Which excitation classes a density-matrix bound needs: 1,2-dioxetanedione (C₂O₄), (10e, 10o)

The model geometry is planar C2v, with these bond lengths in Å: C1–O1, C2–O4 1.17; C1–O2, C2–O3 1.39; C1–C2 1.55; O2–O3 1.42. Angle: O1–C1–C2 142°. H is the Coulomb Hamiltonian of 10 electrons in the 10 natural orbitals of a ¹A₁ CASSCF/cc-pVDZ solution, with 17 inner orbitals (8 a₁, 1 a₂, 1 b₁, 7 b₂) kept full. This finite model is defined by its integrals in double precision, and its lower bounds say nothing about the continuum.

Orbitals (C2v labels; main atomic weights):
1 (a₁): σ(C–O, C–C); O2/O3 2p 44%, C 2s 28%
2 (b₂): mixed; O2/O3 2p 63%, C 2p 19%
3 (a₁): mixed; C 2p 56%, O2/O3 2p 23%
4 (b₁): π(C–O, C–C); O1/O4 2p 58%, C 2p 40%
5 (a₂): π(C1–O1, C2–O4); O1/O4 2p 72%, C 2p 26%
6 (b₁): π*(C1–O1, C2–O4); C 2p 53%, O1/O4 2p 41%
7 (a₂): π*(C–O, C–C); C 2p 66%, O1/O4 2p 27%
8 (b₂): σ*(C–O, C–C); C 2s 57%, C 2p 21%
9 (a₁): σ*(C1–O2, C2–O3); C 2p 40%, O2/O3 2p 21%, C 2s 12%, non-valence 11%
10 (b₂): σ*(C–O, C–C); C 2p 66%, O2/O3 2p 12%, non-valence 10%

The determinant Φ with occupations |2222200000⟩ lies at −375.0797 hartree. E is H's lowest singlet eigenvalue, in millihartree (mEh) from there, and −E will be called the correlation energy. If operators are sorted by whether each index is filled or empty in Φ, which classes tighten the lower bound?

Energy bounds are rounded outwards (lower ones down, upper ones up). The gaps and percentages that follow come from the printed numbers.

⟨H⟩ is linear in the one- and two-electron density matrices (the moments), so its minimum under conditions that every state obeys is a lower bound, here certified in interval arithmetic. The minimizing moments are called the optimum. With annihilators a, occupations n = a†a and their total N, ⟨B†B⟩ ≥ 0 for any linear combination B of monomials aa (D), a†a† (Q) or a†a (G). For aaa (T1) or a†aa (T2), the three-electron terms cancel in ⟨B†B + BB†⟩ ≥ 0. The moments are spin-invariant, and obey the sum rules ⟨X(N − 10)⟩ = ⟨XS_z⟩ = 0 for X = 1 or a†a.

Full CI (4,936 ¹A₁ functions) gives a state Ψ with the leading weights |2222200000⟩ 0.905, |2221111000⟩ 0.028, |2222020000⟩ 0.014, |2220220000⟩ 0.0096, |2222002000⟩ 0.0047, |2220202000⟩ 0.0040 and occupations 1.984, 1.977, 1.974, 1.939, 1.929, 0.082, 0.052, 0.027, 0.021, 0.016. Ψ proves E ≤ −133.807 and is numerically exact, so a lower bound's gap to that is its own slack. DQG gives E ≥ −147.36 in 0.4 s, a gap of 13.553 mEh, or 10% of the correlation energy.

Write o for an annihilator on the filled orbitals 1, 2, 3, 4 and 5, and v for one on the empty 6, 7, 8, 9 and 10. The column Φ has ⟨B†B⟩, or ⟨B†B + BB†⟩, in Φ for a monomial B on distinct spin orbitals. Moments are uncertified. Barring one class of monomials from the B of DQG gives:
class | monomials | Φ | E ≥ without it | factor on the gap
oo (D) | C(10,2) = 45 | 1 | −151.55 | ×1.31
ov (D) | 10×10 = 100 | 0 | −149.88 | ×1.19
vv (D) | C(10,2) = 45 | 0 | −152.15 | ×1.35
o†o† (Q) | C(10,2) = 45 | 0 | −151.54 | ×1.31
o†v† (Q) | 10×10 = 100 | 0 | −148.85 | ×1.11
v†v† (Q) | C(10,2) = 45 | 1 | −151.46 | ×1.30
o†o (G) | 10×10 = 100 | 0 | −478 | ×25.4
o†v (G) | 10×10 = 100 | 0 | −433 | ×22.1
v†o (G) | 10×10 = 100 | 1 | −360 | ×16.7
v†v (G) | 10×10 = 100 | 0 | −556 | ×31.2

Without vv, the optimum violates D, for example on orbitals 5 [π(C1–O1, C2–O4)], 6 [π*(C1–O1, C2–O4)], 9 [σ*(C1–O2, C2–O3)] and 10 [σ*(C–O, C–C)]. Take B₁ = a₆↓a₅↑ and B₂ = a₁₀↓a₉↑.
rounded mean of | Ψ | optimum
B₁†B₁ = n₅↑n₆↓ | 0.0172 | 0.0186
B₂†B₂ = n₉↑n₁₀↓ | 0.0023 | 0.0005
B₁†B₂ = a†₅↑a†₆↓a₁₀↓a₉↑ | 0.0000 | 0.0095
In the last column the cross term's size exceeds the Cauchy–Schwarz limit √(0.0186×0.0005) = 0.0030. For B = B₁ − 2B₂, ⟨B†B⟩ = 0.0186 + 4×0.0005 − 4×0.0095 = −0.0174, against 0.0264 in Ψ.

Without o†o†, the optimum violates Q, for example on orbitals 3 [mixed], 4 [π(C–O, C–C)] and 6 [π*(C1–O1, C2–O4)]. Take B₁ = a†₆↑a†₆↓, B₂ = a†₄↑a†₄↓ and B₃ = a†₃↑a†₃↓.
rounded mean of | Ψ | optimum
B₁†B₁ = (1−n₆↑)(1−n₆↓) = 1 − n₆↑ − n₆↓ + n₆↑n₆↓ | 0.9436 | 0.9374
B₂†B₂ = (1−n₄↑)(1−n₄↓) = 1 − n₄↑ − n₄↓ + n₄↑n₄↓ | 0.0149 | 0.0194
B₃†B₃ = (1−n₃↑)(1−n₃↓) = 1 − n₃↑ − n₃↓ + n₃↑n₃↓ | 0.0073 | 0.0065
B₁†B₂ = a₆↓a₆↑a†₄↑a†₄↓ = a†₄↑a†₄↓a₆↓a₆↑ | −0.0981 | −0.0968
B₁†B₃ = a₆↓a₆↑a†₃↑a†₃↓ = a†₃↑a†₃↓a₆↓a₆↑ | −0.0119 | −0.0503
B₂†B₃ = a₄↓a₄↑a†₃↑a†₃↓ = a†₃↑a†₃↓a₄↓a₄↑ | 0.0018 | −0.0055
For B = B₁ + 5B₂ + 6B₃, the last column gives ⟨B†B⟩ = 0.9374 + 25×0.0194 + 36×0.0065 − 10×0.0968 − 12×0.0503 − 60×0.0055 = −0.2452, against 0.5631 in Ψ.

Without v†v, the optimum violates G, for example on orbitals 9 [σ*(C1–O2, C2–O3)] and 10 [σ*(C–O, C–C)]. Take B₁ = a†₁₀↓a₉↓ and B₂ = a†₉↑a₁₀↑.
rounded mean of | Ψ | optimum
B₁†B₁ = n₉↓(1−n₁₀↓) = n₉↓ − n₉↓n₁₀↓ | 0.010 | 0.129
B₂†B₂ = (1−n₉↑)n₁₀↑ = n₁₀↑ − n₉↑n₁₀↑ | 0.008 | 0.054
B₁†B₂ = a†₉↓a₁₀↓a†₉↑a₁₀↑ = a†₉↑a†₉↓a₁₀↓a₁₀↑ | 0.003 | −0.278
In the last column the cross term's size exceeds the Cauchy–Schwarz limit √(0.129×0.054) = 0.083. For B = B₁ + B₂, ⟨B†B⟩ = 0.129 + 0.054 − 2×0.278 = −0.373, against 0.024 in Ψ.

Now add one three-index class to DQG. An eigenvalue is the least value of a condition's mean square over B with coefficients of norm 1, here at the DQG optimum (– if above −10⁻⁵).
class | monomials | Φ | eigenvalue | E ≥ | gap closed
ooo (T1) | C(10,3) = 120 | 1 | – | −147.36 | 0%
oov (T1) | C(10,2)×10 = 450 | 0 | −0.0044 | −143.73 | 27%
ovv (T1) | 10×C(10,2) = 450 | 0 | −0.0052 | −143.89 | 26%
vvv (T1) | C(10,3) = 120 | 1 | – | −147.36 | 0%
o†oo (T2) | 10×C(10,2) = 450 | 0 | −0.0037 | −147.12 | 1.8%
o†ov (T2) | 10×10×10 = 1000 | 0 | −0.0058 | −143.57 | 28%
o†vv (T2) | 10×C(10,2) = 450 | 1 | – | −147.36 | 0%
v†oo (T2) | 10×C(10,2) = 450 | 1 | – | −147.36 | 0%
v†ov (T2) | 10×10×10 = 1000 | 0 | −0.0050 | −143.70 | 27%
v†vv (T2) | 10×C(10,2) = 450 | 0 | −0.0013 | −147.28 | 0.6%

Within o†ov, the DQG optimum violates T2, for example on orbitals 1 [σ(C–O, C–C)], 3 [mixed], 5 [π(C1–O1, C2–O4)] and 8 [σ*(C–O, C–C)]. Take B₁ = a†₅↓a₈↑a₃↑ and B₂ = a†₅↓a₈↑a₁↑ (braces are anticommutators).
rounded mean of | Ψ | DQG
{B₁†, B₁} = n₃↑(1−n₅↓)n₈↑ + (1−n₃↑)n₅↓(1−n₈↑) = n₅↓ − n₃↑n₅↓ + n₃↑n₈↑ − n₅↓n₈↑ | 0.0077 | 0.0054
{B₂†, B₂} = n₁↑(1−n₅↓)n₈↑ + (1−n₁↑)n₅↓(1−n₈↑) | 0.0043 | 0.0002
{B₁†, B₂} = [(1−n₅↓)n₈↑ − n₅↓(1−n₈↑)]a†₃↑a₁↑ = −(n₅↓ − n₈↑)a†₃↑a₁↑ | −0.0024 | −0.0044
In the last column the cross term's size exceeds the Cauchy–Schwarz limit √(0.0054×0.0002) = 0.0010. For B = B₁ + B₂, ⟨B†B + BB†⟩ = 0.0054 + 0.0002 − 2×0.0044 = −0.0032, against 0.0072 in Ψ. Alone, this 2×2 block gains next to nothing.

Two classes in the same B also bring their cross terms. The best six of the 21 pairs within T1 or T2:
pair | their separate shares | E ≥ | gap closed
o†oo with v†ov | 1.8% and 27% | −140.00 | 54%
o†ov with v†vv | 28% and 0.6% | −140.00 | 54%
o†ov with v†ov | 28% and 27% | −140.80 | 48%
oov with ovv | 27% and 26% | −141.10 | 46%
o†vv with v†ov | 0% and 27% | −141.35 | 44%
ovv with ooo | 26% and 0% | −141.52 | 43%

Across o†oo and v†ov, the DQG optimum violates T2, for example on orbitals 1 [σ(C–O, C–C)], 3 [mixed], 5 [π(C1–O1, C2–O4)], 6 [π*(C1–O1, C2–O4)] and 8 [σ*(C–O, C–C)]. Take B₁ = a†₈↑a₆↑a₃↑, B₂ = a†₁↓a₅↓a₃↑ and B₃ = a†₃↓a₅↓a₃↑.
rounded mean of | Ψ | DQG
{B₁†, B₁} = n₃↑n₆↑(1−n₈↑) + (1−n₃↑)(1−n₆↑)n₈↑ = n₈↑ + n₃↑n₆↑ − n₃↑n₈↑ − n₆↑n₈↑ | 0.0447 | 0.0433
{B₂†, B₂} = (1−n₁↓)n₃↑n₅↓ + n₁↓(1−n₃↑)(1−n₅↓) | 0.0062 | 0.0039
{B₃†, B₃} = n₃↑(1−n₃↓)n₅↓ + (1−n₃↑)n₃↓(1−n₅↓) | 0.0060 | 0.0024
{B₁†, B₂} = [n₃↑ + (1−n₃↑)]a†₁↓a†₆↑a₈↑a₅↓ = a†₁↓a†₆↑a₈↑a₅↓ | 0.0030 | 0.0053
{B₁†, B₃} = [n₃↑ + (1−n₃↑)]a†₃↓a†₆↑a₈↑a₅↓ = a†₃↓a†₆↑a₈↑a₅↓ | 0.0034 | 0.0065
{B₂†, B₃} = −[n₃↑n₅↓ − (1−n₃↑)(1−n₅↓)]a†₃↓a₁↓ = (1 − n₃↑ − n₅↓)a†₃↓a₁↓ | −0.0018 | −0.0033
For B = B₁ − 2B₂ − 3B₃, the last column gives ⟨B†B + BB†⟩ = 0.0433 + 4×0.0039 + 9×0.0024 − 4×0.0053 − 6×0.0065 − 12×0.0033 = −0.0193, against 0.0695 in Ψ. Alone, this 3×3 block gives E ≥ −147.34, closing 0.1% of the gap.

Across o†ov and v†vv, the DQG optimum violates T2, for example on orbitals 1 [σ(C–O, C–C)], 6 [π*(C1–O1, C2–O4)], 7 [π*(C–O, C–C)] and 8 [σ*(C–O, C–C)]. Take B₁ = a†₆↓a₈↑a₆↑, B₂ = a†₇↓a₈↑a₇↑ and B₃ = a†₁↓a₈↑a₁↑.
rounded mean of | Ψ | DQG
{B₁†, B₁} = n₆↑(1−n₆↓)n₈↑ + (1−n₆↑)n₆↓(1−n₈↑) = n₆↓ − n₆↑n₆↓ + n₆↑n₈↑ − n₆↓n₈↑ | 0.01491 | 0.01652
{B₂†, B₂} = n₇↑(1−n₇↓)n₈↑ + (1−n₇↑)n₇↓(1−n₈↑) | 0.01508 | 0.01267
{B₃†, B₃} = n₁↑(1−n₁↓)n₈↑ + (1−n₁↑)n₁↓(1−n₈↑) | 0.00506 | 0.00620
{B₁†, B₂} = [n₈↑ + (1−n₈↑)]a†₆↑a†₇↓a₇↑a₆↓ = a†₆↑a†₇↓a₇↑a₆↓ | −0.01439 | −0.01452
{B₁†, B₃} = [n₈↑ + (1−n₈↑)]a†₁↓a†₆↑a₆↓a₁↑ = a†₁↓a†₆↑a₆↓a₁↑ | −0.00010 | −0.00031
{B₂†, B₃} = [n₈↑ + (1−n₈↑)]a†₁↓a†₇↑a₇↓a₁↑ = a†₁↓a†₇↑a₇↓a₁↑ | 0.00009 | 0.00168
For B = 4B₁ + 5B₂ − B₃, the last column gives ⟨B†B + BB†⟩ = 16×0.01652 + 25×0.01267 + 0.00620 − 40×0.01452 + 8×0.00031 − 10×0.00168 = −0.00785, against 0.04492 in Ψ. Alone, this 3×3 block gains next to nothing.

From the best pair, classes are added according to the eigenvalue that they expose at the last optimum.
added | eigenvalue | spin-adapted operators | E ≥ | gap over −E | DQG gap closed | seconds
o†oo, v†ov | −0.0082 | 550 | −140.00 | 4.6% | 54% | 1
o†vv | −0.0078 | 725 | −137.40 | 2.7% | 73% | 1.4
o†ov | −0.0027 | 1100 | −135.561 | 1.3% | 87% | 4.1
v†vv | −0.00033 | 1275 | −134.710 | 0.67% | 93% | 5.8
v†oo | −0.00016 | 1450 | −134.051 | 0.18% | 98% | 7.2
ooo, oov, ovv, vvv | not calculated | 1900 | −134.051 | 0.18% | 98% | 8.7

With 29% of the operators, o†oo and v†ov bring 55% of what all of T1 and T2 bring.